Sharing out the kinetic energy in H₈⁷⁺ as a piece of the square lattice

Nuclei 1–8, each of charge 1, are fixed in the xy plane at (0,0), (0,1), (1,0), (2,0), (2,1), (3,1), (4,0) and (4,1), in units of 0.8. An electron in ℝ³, at distances r₁, …, r₈ from them, has H = −½Δ − 1/r₁ − … − 1/r₈ in atomic units. How well do fragments of fewer than 8 nuclei bound its ground energy E from below?

Bounds are rounded outwards (lower ones down, upper ones up). Gaps, and the percentages of them closed, come from the printed bounds.

The point group C₂h makes the sites within {1,8}, {2,7}, {3,6} and {4,5} equivalent. The distances are
site | to 1 | to 2 | to 3 | to 4 | to 5 | to 6 | to 7 | to 8
1 | 0 | 0.8 | 0.8 | 1.6 | 1.79 | 2.53 | 3.2 | 3.30
2 | 0.8 | 0 | 1.13 | 1.79 | 1.6 | 2.4 | 3.30 | 3.2
3 | 0.8 | 1.13 | 0 | 0.8 | 1.13 | 1.79 | 2.4 | 2.53
4 | 1.6 | 1.79 | 0.8 | 0 | 0.8 | 1.13 | 1.6 | 1.79

If H is an average of Hamiltonians with charges on fewer sites, E is at least the average of their ground energies, since H's ground state is a trial state for each of these fragments. If each fragment's weight is shared among its images under C₂h, it's enough to match the total charges 2 on {1,8}, 2 on {2,7}, 2 on {3,6} and 2 on {4,5}. Single atoms do best with charge 8 each and the weights 1/4, 1/4, 1/4 and 1/4, which gives E ≥ −32. For more sites, a search with linear programs picks weights, and charges in steps of 0.5. Beyond pairs it skips some sets of sites, favouring the most spread out. Pairs are certified in spheroidal coordinates, larger fragments by Birman–Schwinger.

With nearest-neighbour pairs:
−½Δ − 4/r₁ − 4/r₂ (sites 0.8 apart) ≥ −14.14, weight 1/2
−½Δ − 4/r₃ − 4/r₄ (sites 0.8 apart) ≥ −14.14, weight 1/2
The charges add up: (1/2)(4) = 2 on {1,8}; (1/2)(4) = 2 on {2,7}; (1/2)(4) = 2 on {3,6}; (1/2)(4) = 2 on {4,5}. So E ≥ −(1/2)(14.14) − (1/2)(14.14) ≥ −14.14.

With all pairs:
−½Δ − 4/r₁ − 4/r₆ (sites 2.53 apart) ≥ −9.59, weight 1/2
−½Δ − 4/r₂ − 4/r₄ (sites 1.79 apart) ≥ −10.32, weight 1/2
The charges add up: (1/2)(4) = 2 on {1,8}; (1/2)(4) = 2 on {2,7}; (1/2)(4) = 2 on {3,6}; (1/2)(4) = 2 on {4,5}. So E ≥ −(1/2)(9.59) − (1/2)(10.32) ≥ −9.96.

With triples:
−½Δ − 3/r₁ − 3/r₄ − 3/r₈ (sites 1.6, 3.30, 1.79 apart) ≥ −8.16, weight 2/21
−½Δ − 2.5/r₁ − 2.5/r₅ − 2.5/r₇ (sites 1.79, 3.2, 1.79 apart) ≥ −6.03, weight 18/35
−½Δ − 3/r₁ − 3/r₅ − 3/r₇ ≥ −7.94, weight 1/21
−½Δ − 2.5/r₂ − 2.5/r₃ − 3/r₆ (sites 1.13, 2.4, 1.79 apart) ≥ −7.43, weight 8/35
−½Δ − 3/r₃ − 2.5/r₄ − 3.5/r₆ (sites 0.8, 1.79, 1.13 apart) ≥ −10.74, weight 4/35
The charges add up: (2/21)(6) + (18/35)(2.5) + (1/21)(3) = 2 on {1,8}; (18/35)(2.5) + (1/21)(3) + (8/35)(2.5) = 2 on {2,7}; (8/35)(5.5) + (4/35)(6.5) = 2 on {3,6}; (2/21)(3) + (18/35)(2.5) + (1/21)(3) + (4/35)(2.5) = 2 on {4,5}. So E ≥ −(2/21)(8.16) − (18/35)(6.03) − (1/21)(7.94) − (8/35)(7.43) − (4/35)(10.74) ≥ −7.19.

With quadruples:
−½Δ − 2.5/r₁ − 1.5/r₄ − 2/r₅ − 2.5/r₈ (sites 1.6, 1.79, 3.30, 0.8, 1.79, 1.6 apart) ≥ −7.08, weight 2/5
−½Δ − 0.5/r₂ − 2/r₃ − 2/r₅ − 2.5/r₇ (sites 1.13, 1.6, 3.30, 1.13, 2.4, 1.79 apart) ≥ −5.85, weight 23/100
−½Δ − 1/r₂ − 2/r₃ − 2/r₅ − 2.5/r₇ ≥ −6.21, weight 1/50
−½Δ − 2/r₂ − 2/r₃ − 2/r₆ − 2/r₇ (sites 1.13, 2.4, 3.30, 1.79, 2.4, 1.13 apart) ≥ −6.10, weight 31/100
−½Δ − 3/r₃ − 2.5/r₄ − 3.5/r₆ (sites 0.8, 1.79, 1.13 apart) ≥ −10.74, weight 1/25
The charges add up: (2/5)(5) = 2 on {1,8}; (23/100)(3) + (1/50)(3.5) + (31/100)(4) = 2 on {2,7}; (23/100)(2) + (1/50)(2) + (31/100)(4) + (1/25)(6.5) = 2 on {3,6}; (2/5)(3.5) + (23/100)(2) + (1/50)(2) + (1/25)(2.5) = 2 on {4,5}. So E ≥ −(2/5)(7.08) − (23/100)(5.85) − (1/50)(6.21) − (31/100)(6.10) − (1/25)(10.74) ≥ −6.63.

All 8 nuclei together, with 11 Sturmian shells each, give −6.1458 ≤ E ≤ −6.1373 in 1.8 s. Gaps are measured from −6.1373.
fragments | site sets tried | lower | gap/(−E) | previous gap closed | added time
atoms | 4 | −32 | 421% | – | –
nearest-neighbour pairs | 4 | −14.14 | 130% | 69% | 0.1 s
all pairs | 16 | −9.96 | 62% | 52% | 0.6 s
triples | 15 | −7.19 | 17% | 72% | 24 s
quadruples | 12 | −6.63 | 8.0% | 53% | 25 s

By weight, the chosen pairs are 2.16 apart, against 1.73 over all 28 pairs. Searching again without one pair and its equivalents takes −9.96 to −10.00 for {1,6} and −10.00 for {2,4}. The pair bound lets each fragment choose its own state, with these uncertified moments:
state | ⟨−½Δ⟩ | ⟨1/r⟩ at 1,8 | ⟨1/r⟩ at 2,7 | ⟨1/r⟩ at 3,6 | ⟨1/r⟩ at 4,5
{1,6}, charges 4, 4 | 7.95 | 2.19 | – | 2.19 | –
{2,4}, charges 4, 4 | 7.64 | – | 2.24 | – | 2.24
all 8 | 1.6 | 0.681 | 0.649 | 1.13 | 1.39
On average they pay 7.80 of kinetic energy for 17.8 of attraction, where the real state pays 1.6 for 7.7.

The nuclei repel by at least 20.43, so the −14.14 from nearest-neighbour pairs, unlike the atoms' bound, puts this geometry above −0.5, the energy of hydrogen and 7 distant bare nuclei.